A spin-1 Coulomb problem with Rashba coupling

In effective atomic units, H = ½p² + 0.25(S_xp_y − S_yp_x) − 1/r, with spin-1 matrices S. Enclose E, the lowest level with J_z = L_z + S_z = 2, in the 2D continuum.

Bounds are rounded outwards (lower ones down, upper ones up), and each ε up to which W ≥ 0 is proved is rounded down. Gaps and percentages come from the printed numbers.

Without the attraction, H₀ has the lowest band ½p² − √((0.25p_y)² + (0.25p_x)²). Its minimum is at |p| = 0.25, where the energy is E₀ = −0.25²/2 = −0.03125.

Absorbing the coupling into a matrix gauge field costs at most (0.0625 + 0.0625)/2, so the diamagnetic inequality gives E ≥ −2 − 0.0625 = −2.0625. Giving 0.36p² to the attraction puts its lowest level in this sector, n = 3/2, at −(2/9)/0.72. Then the band of H₀ − 0.36p² starts at −0.25²/0.56 = −25/224. Together, E ≥ −0.4203. From above, the trial function r e^(−λr) with n, m, spin = 3/2, 1, +1 has ⟨H⟩ = 0.5λ² − (2/3)λ, and λ = 0.67 gives E ≤ −0.2222.

To prove E ≥ ε, show that H − ε has no negative eigenvalue. For a share t of the kinetic energy, write H − ε = [t(p² + λ²)/2 − 1/r] + W. The bracket is diagonal in the Sturmians, which are Coulomb functions with the common exponent λ and ⟨1/r⟩ = 1. Its entries are tλn − 1, with n = radial nodes + |m| + ½, so only the first few are negative. If W ≥ 0, then W ≥ WP(PWP)⁻¹PW for any projector P (Aronszajn), and with P on a few Sturmians that leaves a finite matrix. For one function φ, with w = ⟨s, Wφ⟩ on each Sturmian s, the determinant changes sign, so that one negative eigenvalue is lifted, if ⟨φ, Wφ⟩ + Σw²/(tλn − 1) < 0. Sturmians left out of a table have w = 0.

Take t = 0.66, λ = 0.8 and ε = −0.304. Then the band of H₀ − 0.33p² starts at −0.25²/0.68 = −25/272. That is at least ε + tλ²/2 = −0.0928, so W ≥ 0. For the single Sturmian φ with n, m, spin = 3/2, 1, +1,
  Wφ = [0.408/r − 0.016 + 0.25(S_xp_y − S_yp_x)]φ.
The table has each operator's element between s and φ at λ = 1. By scaling, w is their sum with the weights −0.016/0.8 = −0.02 and 0.25, plus 0.408 for s = φ.
s (n, m, spin) | overlap | S_xp_y − S_yp_x | w | tλn − 1 | w²/(tλn − 1)
3/2, 1, +1 | 3/2 | 0 | 0.3780 | −0.208 | −0.6869
5/2, 1, +1 | −√3/2 | 0 | 0.01732 | 0.32 | 9.4e-4
5/2, 2, 0 | 0 | √6/2 | 0.3062 | 0.32 | 0.2930
The last column and ⟨φ, Wφ⟩ = 0.3780 add up to −0.015 < 0. That lifts the bracket's only negative entry, so E ≥ −0.304.

A mixture φ = Σ c·s does better, at t = 0.78, λ = 0.6 and ε = −0.285. Then the band of H₀ − 0.39p² starts at −0.25²/0.44 = −25/176. That covers ε + tλ²/2 = −0.1446. With ⟨X⟩ for ⟨s, Xφ⟩ at λ = 0.6,
  w = ⟨s, Wφ⟩ = 0.132·n·c + 0.105⟨1⟩ + 0.25⟨S_xp_y − S_yp_x⟩.
s (n, m, spin) | c | ⟨1⟩ | ⟨S_xp_y − S_yp_x⟩ | w | tλn − 1 | w²/(tλn − 1)
3/2, 1, +1 | 10 | 22.11 | −4.899 | 3.077 | −0.298 | −31.77
5/2, 1, +1 | 2 | −6.100 | −1.581 | −0.3758 | 0.17 | 0.8307
5/2, 2, 0 | −4 | −14.803 | 14.184 | 0.6717 | 0.17 | 2.654
7/2, 1, +1 | 0 | −4.71405 | 2.00000 | 0.005025 | 0.638 | 4.0e-5
7/2, 2, 0 | −1 | 1.620 | 3.162 | 0.4986 | 0.638 | 0.3897
7/2, 3, −1 | 1 | 5.833 | −7.746 | −0.8620 | 0.638 | 1.165
9/2, 1, +1 | 0 | 0 | 0.8660 | 0.2165 | 1.106 | 0.042
9/2, 2, 0 | 0 | 2.887 | −0.5000 | 0.1781 | 1.106 | 0.029
9/2, 3, −1 | 0 | −2.205 | −2.291 | −0.8043 | 1.106 | 0.5849
Here Σ cw = 25.97 and the last column sums to −26.07. Their total is negative, so E ≥ −0.285.

Now P takes all Sturmians with n ≤ N. The upper bound is Rayleigh–Ritz's in the same shells, with its own λ, and both are checked in interval arithmetic.
N | functions | λ | t | lower | upper | gap/binding | seconds, given λ
3/2 | 1 | 0.8 | 0.66 | −0.304 | −0.222 | 0.33 | 0.007
5/2 | 3 | 0.75 | 0.672 | −0.2847 | −0.2739 | 0.043 | 0.009
7/2 | 6 | 0.75 | 0.67 | −0.283352 | −0.28312 | 9.2e-4 | 0.007
11/2 | 12 | 0.75 | 0.67 | −0.283300801 | −0.28330029 | 2.0e-6 | 0.007
15/2 | 18 | 0.75 | 0.67 | −0.28330070350 | −0.28330070262 | 3.5e-9 | 0.008
The binding energy obeys 0.25205070262 ≤ E₀ − E ≤ 0.25205070350, and relative gaps use its lower end. The earlier lower bounds fall short of the best upper one by 706% (diamagnetic inequality), 54% (shared kinetic energy), 8.2% (one-function projection) and 0.67% (mixture).

Perturbation theory from −2/9 adds −0.0625 (|m| = 2) at second order. Its total, −0.28472, is below the best lower bound by 0.56% of the binding energy.

At N = 7/2 and λ = 0.75, a small t leaves more Sturmians with tλn < 1, and a large t makes W ≥ 0 fail sooner:
t | 1/(tλ) | W ≥ 0 is proved up to ε = | lower
0.07 | 19.0 | −0.0533 | none found
0.2 | 6.67 | −0.0954 | none found
0.4 | 3.33 | −0.1646 | −0.28415
0.67 | 1.99 | −0.2832 | −0.283352
0.83 | 1.61 | −0.4173 | −0.418

The best Ritz function's moments (uncertified), with the first trial's in brackets, are ⟨1/r⟩ ≈ 0.449 (0.447), ⟨r⟩ ≈ 2.96 (2.99), ⟨S_xp_y − S_yp_x⟩ ≈ −0.472 (0) and ⟨S_z⟩ ≈ 0.722 (1.00). The weights of abs(m) = 1, 2 and 3 are 0.7502, 0.2221 and 0.0277.

Other levels, bounded the same way:
sector | level | lower | upper | level − E ≥ | ≤
J_z = 0 | 1 | −2.06180 | −2.06179 | −1.77850 | −1.77848
J_z = 1 | 1 | −2.03143 | −2.03142 | −1.74813 | −1.74811

Varying a factor on the coupling:
factor | E₀ | binding at least | at most
0.3 | −0.002813 | 0.22503 | 0.22504
0.7 | −0.01531 | 0.23730 | 0.23731
1 | −0.03125 | 0.25205 | 0.25206
1.4 | −0.06125 | 0.27680 | 0.27682